Is there a gap in a qubit chain with the move 001 ↔ 100?

Each site of an infinite chain has the states |0⟩, |1⟩, and H = Σhᵢ, where hᵢ acts on 3 consecutive sites as P₁, the projector on
P₁: |001⟩ − 2|100⟩
Bound Δ, the infimum of the positive spectrum over all finite defects and domain walls between zero-energy states.

All bounds are rounded outwards (lower ones down, upper ones up). The percentage width comes from the printed bounds, as does the percentage after “at least”, which is rounded down.

The moves conserve the count N(1). Up to period 3, the repeating patterns on which no term acts are 0, 1, 01 and 011.

Upper bounds. H maps a finite defect in such patterns only to other shapes and positions of it, and any positive level among these is at least Δ (z is the Bloch phase per step, tried at ±1). A search of hundreds of defects for low levels gave this example:
- …000 1 000… only hops, in steps of 2. On it 5H = 5 − 2z − 2z⁻¹. At z = 1 this is 1/5.

On 4 sites, h₁+h₂ splits the strings on which it acts into connected classes:
0001 0100 (and 1 more with this spectrum): [[1,−2], [−2,4]]/5, eigenvalues 0, 1
0011 1001 1100: [[1,−2,0], [−2,5,−2], [0,−2,4]]/5, eigenvalues 0, 3/5, 7/5

On 5 sites, h₁+h₂+h₃ has these classes:
00001 00100 10000 (and 3 more with this spectrum): [[1,−2,0], [−2,5,−2], [0,−2,4]]/5, eigenvalues 0, 3/5, 7/5
00010 01000: [[1,−2], [−2,4]]/5, eigenvalues 0, 1
00111 10011 11001 11100: [[1,−2,0,0], [−2,5,−2,0], [0,−2,5,−2], [0,0,−2,4]]/5, characteristic polynomial x(x − 1)(25x² − 50x + 17), eigenvalues 0, (5 − 2√2)/5, 1, (5 + 2√2)/5

On 6 sites, h₁+h₂+h₃+h₄ has these lowest classes:
000011 001001 001100 100001 100100 110000: [[1,−2,0,0,0,0], [−2,6,−2,−2,0,0], [0,−2,5,0,−2,0], [0,−2,0,5,−2,0], [0,0,−2,−2,9,−2], [0,0,0,0,−2,4]]/5, characteristic polynomial x(x − 1)(25x² − 50x + 17)(25x² − 75x + 42), eigenvalues 0, (5 − 2√2)/5, (15 − √57)/10, 1, (5 + 2√2)/5, …
001111 100111 110011 111001 111100: [[1,−2,0,0,0], [−2,5,−2,0,0], [0,−2,5,−2,0], [0,0,−2,5,−2], [0,0,0,−2,4]]/5, characteristic polynomial x(25x² − 40x + 11)(25x² − 60x + 31), eigenvalues 0, (4 − √5)/5, (6 − √5)/5, (4 + √5)/5, (6 + √5)/5

A short certificate, checked exactly, is M = 0.2{h₁,h₂} + 0.6{h₂,h₃} + 0.2{h₃,h₄} + 0.5{h₁,h₃} + 0.5{h₂,h₄} + {h₁,h₄} + 0.17h₁ + 0.28h₂ + 0.28h₃ + 0.17h₄ ≥ 0, with h² = h. The anticommutators have total weight 1 at each distance up to 3, as in H², and farther terms commute and have products ≥ 0. So the translates of M add up to at most H² − 0.1H, and Δ ≥ 0.1.

Lower bounds. Let εₘ be the least nonzero level of m consecutive terms with open ends. Terms more than 2 apart commute, so their products are ≥ 0, and ‖h‖ ≤ 1. Squaring the block and adding its translates, as Knabe did, then gives Δ ≥ (mεₘ − 2²)/(m − 2), which no length below makes positive. More flexibly, a semidefinite program makes Σᵢⱼhᵢhⱼ/(m − |i − j|) − γΣhᵢ/m + Y⊗1 − 1⊗Y ≥ 0 on the block, where Y acts on the excited states of m − 1 terms, within each class of strings that they connect. Over all translates Y cancels and only distant products are missing, so H² ≥ γH and Δ ≥ γ.
m | largest matrix | εₘ ≥ | in the class of | unknowns in Y | γ | seconds
3 | 4 | 0.4343 | 00111 | 5 | 0.199999 | 0.04
4 | 6 | 0.3527 | 001111 | – | not run | <0.01
5 | 10 | 0.3071 | 0011111 | – | not run | 0.02
6 | 15 | 0.2792 | 00111111 | – | not run | 0.04
7 | 21 | 0.2608 | 001111111 | – | not run | 0.07
8 | 35 | 0.2482 | 0011111111 | – | not run | 0.1
9 | 56 | 0.2391 | 00111111111 | – | not run | 0.2

What mattered at m = 3. Each version of that inequality is limited by a worst block state (uncertified), whose products at distance 0, 1, … add up to about the best γ, in units of its energy. With Y = 0 it has 50, ≈0, 50% of its energy on successive terms (averaged over degenerate states), whereas Y forces equal shares.
version | products by distance | γ
Y = 0 | 1.000, ≈0, −1.200 | none
full | 1.000, −0.294, −0.506 | 0.199999

So 0.199999 ≤ Δ ≤ 1/5, a width of under 0.001% of the upper bound. The level ε₉ exceeds Δ by at least 19%.